Ground-state bootstrap of three planar rotors with antiferromagnetic coupling

The angles φⱼ have period 2π, and nⱼ = −i ∂/∂φⱼ has no cut-off. H = 0.5n₁² + n₂² + n₃² + V, with
  V = −cos 2φ₁ + 0.5 cos(φ₁ − φ₃) + 2 cos 2φ₂ + 0.5 cos(φ₂ − φ₃) − 4 cos 2φ₃.
Bound the ground energy E₀ on both sides.

Bounds are rounded outwards (lower ones down, upper ones up). Gaps and growth factors come from the printed numbers.

The ground state is invariant under (φ₁, φ₂, φ₃) → (−φ₁, −φ₂, −φ₃) and (φ₁, φ₂, φ₃) → (φ₁ + π, φ₂ + π, φ₃ + π). For an angle θ, write i[H, θ] = 2κm with [θ, m] = i, and V′ = i[m, V]. The stationarity of m sin tθ is the recursion 2κt⟨m cos tθ m⟩ = ⟨V′ sin tθ⟩ − ½κt³⟨cos tθ⟩. For instance, at t = 1:
  θ = 2φ₁: κ = 2, m = 0.5n₁, V′ = sin 2φ₁ − 0.25 sin(φ₁ − φ₃)
    ⟨m cos θ m⟩ = (4 − 8⟨cos 2φ₁⟩ − ⟨cos(φ₁ + φ₃)⟩ − 4⟨cos 4φ₁⟩ + ⟨cos(3φ₁ − φ₃)⟩)/32
  θ = φ₁ − φ₃: κ = 1.5, m = (n₁ − 2n₃)/3, V′ = (4 sin 2φ₁ − 3 sin(φ₁ − φ₃) − 2 sin(φ₂ − φ₃) − 32 sin 2φ₃)/6
    ⟨m cos θ m⟩ = (−3 + 36⟨cos(φ₁ + φ₃)⟩ − 9⟨cos(φ₁ − φ₃)⟩ − 2⟨cos(φ₁ − φ₂)⟩ − 4⟨cos(3φ₁ − φ₃)⟩ + 3⟨cos(2φ₁ − 2φ₃)⟩ + 2⟨cos(φ₁ + φ₂ − 2φ₃)⟩ − 32⟨cos(φ₁ − 3φ₃)⟩)/36
  θ = 2φ₂: κ = 4, m = 0.5n₂, V′ = −2 sin 2φ₂ − 0.25 sin(φ₂ − φ₃)
    ⟨m cos θ m⟩ = (−8 − 16⟨cos 2φ₂⟩ − ⟨cos(φ₂ + φ₃)⟩ + 8⟨cos 4φ₂⟩ + ⟨cos(3φ₂ − φ₃)⟩)/64

For a real periodic F, H is the local energy ε = (H exp F)/exp F plus a positive form in the operators ∂ⱼ − ∂ⱼF. Take
  F = 0.38 cos 2φ₁ − 0.07 cos(φ₁ − φ₃) − 0.35 cos 2φ₂ − 0.11 cos(φ₂ − φ₃) + 0.59 cos 2φ₃
  ∂₁F = −0.76 sin 2φ₁ + 0.07 sin(φ₁ − φ₃)
  ∂₂F = 0.7 sin 2φ₂ + 0.11 sin(φ₂ − φ₃)
  ∂₃F = −0.07 sin(φ₁ − φ₃) − 0.11 sin(φ₂ − φ₃) − 1.18 sin 2φ₃
  ε = −1.101375 − 0.24 cos 2φ₁ + 0.1092 cos(φ₁ + φ₃) + 0.395 cos(φ₁ − φ₃) − 0.0077 cos(φ₁ − φ₂) + 0.6 cos 2φ₂ + 0.0528 cos(φ₂ + φ₃) + 0.28 cos(φ₂ − φ₃) − 1.64 cos 2φ₃ + 0.1444 cos 4φ₁ − 0.0266 cos(3φ₁ − φ₃) + 0.003675 cos(2φ₁ − 2φ₃) + 0.0077 cos(φ₁ + φ₂ − 2φ₃) − 0.0826 cos(φ₁ − 3φ₃) + 0.245 cos 4φ₂ + 0.077 cos(3φ₂ − φ₃) + 0.0121 cos(2φ₂ − 2φ₃) − 0.1298 cos(φ₂ − 3φ₃) + 0.6962 cos 4φ₃
A sum of squares proves ε ≥ −3.39, so E₀ ≥ −3.39.

At level L, an operator O combines products of up to L of V's exponentials, and of up to L − 1 with one nⱼ. Every state has ⟨O†O⟩ ≥ 0, and the ground state is stationary and has ⟨O†[H, O]⟩ ≥ 0 too. The least and greatest ⟨H⟩ that they allow bound E₀, by exactly checked semidefinite duals. The gap is from the lower bound to the best trial energy, relative to the energy gained from V, −E₀ ≈ 2.49.

L | operators | lower, from ⟨O†O⟩ alone | lower | upper | gap | seconds
1 | 14 | −3.21 | −2.92 | none | 0.17 | 0.1
2 | 86 | −2.542 | −2.502 | −0.68 | 0.0060 | 32

Trial states give E₀ ≤ −2.465 (a product state) and E₀ ≤ −2.487 (all |nⱼ| ≤ 9). With constraints left out at level 2:

restriction | lower | distance from the best trial energy grows by
no exponential multiplies an nⱼ | −2.60 | ×7.5
⟨O†[H, O]⟩ ≥ 0 only at level 1, stationarity kept | −2.533 | ×3.1
no new operator uses 2φ₁ | −2.525 | ×2.5

The constraints bound other means too. The last two columns are uncertified.

mean of | certified at level 2, with ⟨H⟩ ≤ the trial energy | an optimum of ⟨O†O⟩ ≥ 0 at level 1 | product state
cos(φ₁ − φ₃) | [−0.77, −0.63] | −0.62 | −0.74
cos(φ₂ − φ₃) | [−0.19, −0.07] | −0.13 | −0.097
cos 2φ₁ | [0.473, 0.542] | 0.58 | 0.52
cos 2φ₂ | [−0.446, −0.375] | −0.51 | −0.40

Second-order perturbation theory gives −2.896, which is provably too low. The harmonic approximation min V + ½Σω, with min V ≈ −7.523 and ω ≈ 2.12, 4.00, 5.75, gives −1.588, which is provably too high.